Bose–Bose mixture on the square lattice at filling 1/2 + 1/2

Each site of the infinite square lattice holds any number of bosons a and b, with n = n_a + n_b. A site has 4 neighbours.
H = −Σ_⟨ij⟩ K_ij + Σ u_i, with K_ij = a_i†a_j + ¼b_i†b_j + h.c. and u = 8n_a(n_a − 1) + 8n_b(n_b − 1) − 8n_a n_b.
Bound e, the lowest energy per site at mean density ⟨n_a⟩ = 1/2 and ⟨n_b⟩ = 1/2.

Bounds and percentage ranges are rounded outwards (lower ends down, upper ends up). Gaps and other percentages come from the printed numbers.

Anderson's bound writes H as a sum of overlapping cluster Hamiltonians h, each at least its lowest level. A chemical potential handles the density: replacing u by v = u + 5n shifts e by 5. Each h conserves N = Σ n, so small N can be diagonalized (levels at or near the minimum are rounded down, to certified floors). For the tail of large N, h is bounded by a sum of one-site floors, since K_ij ≤ κ_i + κ_j with κ = n_a + ¼n_b, and minimizing over the composition gives u ≥ 2n² − 8n. Of the coefficients of n_a and n_b, the lower is used for n.
A bond has h = −K₁₂ + ¼(v₁ + v₂). On |a, b⟩, |ab, 0⟩ (symmetrized) it is [5/2, −5/4; −5/4, 1/2]. For N = 0…6 the lowest levels, with their (N_a, N_b), are 0, 0.25 (1, 0), −0.1008 (1, 1), 0.551 (2, 1), 0.105 (2, 2), 1.886 (3, 2), 3.444 (3, 3). For whole n the floor is 0.5n² − 1.75n ≥ 2n − 7 on each end, so h ≥ 2N − 14, which is at least 0 from N = 7 on. So e ≥ −5 + 2 × (−0.1008) ≥ −5.202.

Trial states bound e from above. The best Gutzwiller product of one-site states that was found without phase separation has probabilities P(0), P(1), … ≈ 0.422, 0.172, 0.390, 0.016, <0.001, … with |⟨a⟩| = 0.50 and |⟨b⟩| = 0.41. From its unrounded amplitudes, on-site energy −3.088 and hopping −1.153 give e ≤ −4.241. Products of clusters of 2 sites, holding 1/4 of the bonds, give −4.271. Those of 3 sites, holding 1/3 of the bonds, give −4.282. Gathering everything into a cluster product of density 3/2, with the rest empty, gives 2/3 × (−6.428), or e ≤ −4.285.

In the table, a cluster's bonds first have equal weights within a class, each with its share of its ends. Then each u, n_a, n_b and bond gets its own weight. The chemical potential is optimized for every entry. Sectors up to the listed N are certified one by one, on symmetric states, which hold the lowest level by Perron–Frobenius. Gaps from the reweighted bounds to −4.285 are relative to T = 1.09, the size of the hopping energy in the phase-separated state.
clusters | sites | N ≤ | states in the largest sector | e ≥ (equal) | e ≥ (reweighted) | gap | seconds
bonds | 2 | 18 | 50 | −5.202 | −5.202 | 84% | 0.9
pairs of adjacent bonds | 3 | 11 | 300 | −4.873 | −4.840 | 51% | 1
4-rings | 4 | 14 | 1900 | −4.746 | −4.746 | 42% | 3

At the optimum the 4-site cluster has N = 4. Thus −4.746 ≤ e ≤ −4.285, and the Gutzwiller bound is too high by 4.0% to 47% of T.

With the hopping scaled by s, using reweighted pairs of adjacent bonds:
s | e ≥ | Gutzwiller e ≤
1/4 | −4.051 | −3.999
1/2 | −4.212 | −3.999
3/4 | −4.481 | −4.025
5/4 | −5.265 | −4.575
3/2 | −5.735 | −4.975
2 | −6.760 | −5.886
As e is concave in s, the true hopping energy at s = 1 is at least (−6.76 + 4.285)/1 = −2.475 and at most (−4.285 + 4.051)/0.75 = −0.312.